A lower bound from overlapping impurity models for a C₁₄H₁₄ hydrocarbon with one hexagon in the Hubbard model

The molecule is C₁₄H₁₄, with the SMILES C=CC=CC=Cc1cccc(C=C)c1. Its 14 carbons, numbered in that order, have one π orbital each, and the 14 bonds are 1–2–…–13, 7–14 and 11–14. The Hamiltonian is H = −t Σ hᵢⱼ + U Σ nᵢ↑nᵢ↓, where hᵢⱼ = Σσ (c†ᵢσ cⱼσ + h.c.) hops along a bond. Here t = 1 and U = 3, so energies are in units of t.

We bound E₀, the lowest energy of this finite lattice model with 14 π electrons, by writing H as small impurity models plus free electrons.

Bounds are rounded outwards (lower ones down, upper ones up, after a tiny safety margin that can shift even round values). Gaps and their percentages come from the printed numbers.

The Hückel levels are ±2.233, ±1.833, ±1.564, ±1.272, ±1, ±0.673 and ±0.365, so 14 free electrons close a shell below a gap of 0.730. The best determinant found, which breaks spin symmetry with |n↑ − n↓| up to 0.78, gives −8.280 and a matrix-product state of bond dimension 320 gives E₀ ≤ −9.835. The difference, 1.555, serves as the correlation energy.

Let P be the spin-summed density matrix of free electrons at a temperature τ. For τ = 0.7, the best of seven tried for single atoms, the chemical potential is 0.00 and the occupations, each rounded from its full value, are 1.92, 1.86, 1.81, 1.72, 1.61, 1.45, 1.25, 0.75, 0.55, 0.39, 0.28, 0.19, 0.14 and 0.08. In P, atom i is tied to just one other orbital, its bath fᵢ ∝ Σ Pᵢⱼcⱼ over j ≠ i. Since 3n↑n↓ = 1.5(n − 1)² + 1.5(n − 1), we take from H, for each atom, the two-orbital piece 1.5(nᵢ − 1)² − vΣσ(c†ᵢσfᵢσ + h.c.), with fᵢ normalized. What remains has no interaction, and the lowest energies of all the parts add up to a lower bound, although the fᵢ overlap. A piece's lowest energy is 0.75 − √(0.5625 + 4v²). Below, fᵢ is row i of 100P, rounded and without its smallest entries; v is tuned; and the slack is the piece's mean in the trial state less its bound.

atom | fᵢ ∝ | v | energy ≥ | slack
1 | 55c₂ − 6c₄ | 0.38 | −0.3178 | 0.054
2 | 55c₁ + 49c₃ − 5c₅ | 0.69 | −0.8207 | 0.086
3 | 50c₄ + 49c₂ − 6c₆ | 0.51 | −0.5161 | 0.114
4 | 50c₃ + 49c₅ − 6c₁ − 5c₇ | 0.56 | −0.5980 | 0.107
5 | 50c₆ + 49c₄ − 5c₂ − 5c₈ − 5c₁₄ | 0.56 | −0.5980 | 0.102
6 | 50c₅ + 45c₇ − 6c₃ − 4c₉ − 4c₁₁ | 0.51 | −0.5161 | 0.117
7 | 46c₈ + 46c₁₄ + 45c₆ − 9c₁₀ − 5c₄ − 4c₁₂ | 0.75 | −0.9271 | 0.110
8 | 51c₉ + 46c₇ − 9c₁₁ − 5c₅ | 0.5 | −0.5001 | 0.100
9 | 51c₈ + 51c₁₀ − 10c₁₄ − 4c₆ − 4c₁₂ | 0.68 | −0.8031 | 0.071
10 | 51c₉ + 46c₁₁ − 9c₇ − 6c₁₃ | 0.5 | −0.5001 | 0.097
11 | 46c₁₀ + 46c₁₄ + 44c₁₂ − 9c₈ − 4c₆ | 0.7 | −0.8383 | 0.112
12 | 56c₁₃ + 44c₁₁ − 4c₇ − 4c₉ | 0.62 | −0.6992 | 0.076
13 | 56c₁₂ − 6c₁₀ − 6c₁₄ | 0.4 | −0.3466 | 0.035
14 | 46c₇ + 46c₁₁ − 10c₉ − 6c₁₃ − 5c₅ | 0.46 | −0.4370 | 0.102

The 14 pieces add up to at least −8.4182. H's one-body matrix less theirs has eigenvalues e = ±0.7285, ±0.4451, ±0.2170, ±0.0925, ±0.0213, ±0.0028 and ±0.0005, and the remainder is Σ e(n − 1) over those orbitals. With 14 electrons Σ e(n − 1) is at least −3.016, so E₀ ≥ −3.016 − 8.4182 = −11.4342. The 14 pieces' slacks add up to 1.283, which is 80% of the 1.5992 between this and the upper bound. The pieces take so much hopping that the gap at the Fermi level shrinks from 0.730 to almost nothing in the remainder.

With P unrounded, τ sets how far the baths reach. A piece can also be a bond with its baths (orthogonalized to it and each other), any one-body terms and tuned shares of U. Each bound is found and verified in about 0.2 s for atoms and 0.9 s for bonds, and gaps are shares of the correlation energy.

τ | neighbours' share of Σ Pᵢⱼ², i ≠ j | E₀ ≥ from 14 atoms | gap | E₀ ≥ from 14 bonds | gap
0.1 | 86% | −12.643 | 181% | −10.696 | 55%
0.2 | 90% | −12.258 | 156% | −10.657 | 53%
0.3 | 93% | −11.895 | 132% | −10.607 | 50%
0.5 | 96% | −11.541 | 110% | −10.441 | 39%
0.7 | 98% | −11.459 | 104% | −10.322 | 31%
1 | 99% | −11.492 | 107% | −10.300 | 30%
2 | 99.9% | −11.656 | 117% | −10.473 | 41%

Without baths, the bounds and gaps are −17.882 (517%) for atoms, −14.866 (324%) for bonds, −11.765 (124%) for triples and −10.706 (56%) for connected sets of four. At best, −10.300 ≤ E₀ ≤ −9.835. At other U, the best of those temperatures give:

U | best determinant | E₀ ≤ | τ | E₀ ≥ from atoms | gap | τ | E₀ ≥ from bonds | gap
0.5 | −16.131 | −16.200 | 0.2 | −16.352 | 220% | 0.1 | −16.229 | 42%
1 | −14.381 | −14.655 | 0.3 | −15.117 | 169% | 0.1 | −14.762 | 39%
2 | −10.934 | −11.978 | 0.5 | −13.103 | 108% | 0.7 | −12.314 | 32%
4 | −6.531 | −8.178 | 1 | −10.066 | 115% | 1 | −8.688 | 31%
8 | −3.438 | −4.634 | 2 | −6.395 | 147% | 2 | −5.071 | 37%